Zero-energy scattering off a soft barrier

(a) In three dimensions H = −∇² + V (ħ²/2m = 1), with V = 20/r + 40 for r < 1 and V = 0 beyond. The regular zero-energy solution with ℓ = 0 has the radial part 1 − a/r outside. Enclose a.
(b) The regular zero-energy solution with ℓ = 1 has the radial part r(1 − a/r³) outside. The rest is as in (a).
(c) The regular zero-energy solution with ℓ = 2 has the radial part r²(1 − a/r⁵) outside. The rest is as in (a).

Bounds are rounded outwards (lower ones down, upper ones up). Gaps and percentages come from the rounded numbers as printed.

(a) Write that part as f. Then f + Kf = 1, where K takes each rⁿ in Vf to (n + 3 − rⁿ⁺²)/((n + 2)(n + 3)). K is positive for the product (f, g) = ∫Vfg r²dr, and a = (1, (1 + K)⁻¹1). The Born terms are mₖ = (1, Kᵏ1).

m₀ = (1, 1) = 10 + 40/3 = 70/3. As K ≥ 0, a ≤ 70/3 < 23.334.

K1 = 40 − 10r − 20r²/3, so m₁ = (1, K1) = 400 + 1400/3 − 400/3 − 160/3 = 680. Schwinger's a ≥ 2(1, g) − (g, (1 + K)g) with constant g gives a ≥ m₀²/(m₀ + m₁) = (70/3)²/(2110/3) = 490/633 > 0.774.

m₂ = (K1, K1) = 16000 + 16000 − 30500/3 − 8800/3 + 28000/27 + 16000/63 = 3816100/189. The same step on m₀ − a = (1, K(1 + K)⁻¹1) gives a ≤ m₀ − m₁²/(m₁ + m₂) = 70/3 − 680²/(3944620/189) < 1.179.

So 0.774 ≤ a ≤ 1.179, a gap of 46% of a itself. Numerically (uncertified) a ≈ 0.8724. On the same scale the lower bound misses it by 11%, and the upper bounds 23.334 and 1.179 by 2575% and 35%. The partial sums of the Born series Σ(−1)ᵏmₖ are 23.3, −657 and 19534, and it diverges, since its terms have begun to grow.

(b) Write that part as rf. Then f + Kf = 1, where K takes each rⁿ in Vf to ((n + 5)/3 − rⁿ⁺²)/((n + 2)(n + 5)). K is positive for the product (f, g) = (1/3)∫Vfg r⁴dr, and a = (1, (1 + K)⁻¹1).

m₀ = (1, 1) = 5/3 + 8/3 = 13/3. As K ≥ 0, a ≤ 13/3 < 4.334.

K1 = 40/3 − 5r − 4r², so m₁ = (1, K1) = 200/9 + 260/9 − 140/9 − 160/21 = 1760/63. Schwinger's a ≥ 2(1, g) − (g, (1 + K)g) with constant g gives a ≥ m₀²/(m₀ + m₁) = (13/3)²/(2033/63) = 1183/2033 > 0.581.

m₂ = (K1, K1) = 8000/27 + 8000/27 − 10450/27 − 7400/63 + 80 + 640/27 = 36250/189. The same step on m₀ − a = (1, K(1 + K)⁻¹1) gives a ≤ m₀ − m₁²/(m₁ + m₂) = 13/3 − (1760/63)²/(41530/189) = 22721/29071 < 0.782.

So 0.581 ≤ a ≤ 0.782, a gap of 30% of a itself. Numerically (uncertified) a ≈ 0.6660. On the same scale the lower bound misses it by 13%, and the upper bounds 4.334 and 0.782 by 551% and 17%. The partial sums of the Born series Σ(−1)ᵏmₖ are 4.33, −23.6 and 168, and it diverges, since its terms have begun to grow.

(c) Write that part as r²f. Then f + Kf = 1, where K takes each rⁿ in Vf to ((n + 7)/5 − rⁿ⁺²)/((n + 2)(n + 7)). K is positive for the product (f, g) = (1/5)∫Vfg r⁶dr, and a = (1, (1 + K)⁻¹1).

m₀ = (1, 1) = 2/3 + 8/7 = 38/21. As K ≥ 0, a ≤ 38/21 < 1.810.

K1 = 8 − 10r/3 − 20r²/7, so m₁ = (1, K1) = 16/3 + 152/21 − 100/21 − 160/63 = 332/63. Schwinger's a ≥ 2(1, g) − (g, (1 + K)g) with constant g gives a ≥ m₀²/(m₀ + m₁) = (38/21)²/(446/63) = 722/1561 > 0.462.

m₂ = (K1, K1) = 128/3 + 128/3 − 4450/63 − 12640/567 + 2720/147 + 3200/539 = 735478/43659. The same step on m₀ − a = (1, K(1 + K)⁻¹1) gives a ≤ m₀ − m₁²/(m₁ + m₂) = 38/21 − (332/63)²/(965554/43659) < 0.554.

So 0.462 ≤ a ≤ 0.554, a gap of 18% of a itself. Numerically (uncertified) a ≈ 0.5127. On the same scale the lower bound misses it by 9.9%, and the upper bounds 1.810 and 0.554 by 253% and 8.1%. The partial sums of the Born series Σ(−1)ᵏmₖ are 1.81, −3.46 and 13.4, and it diverges, since its terms have begun to grow.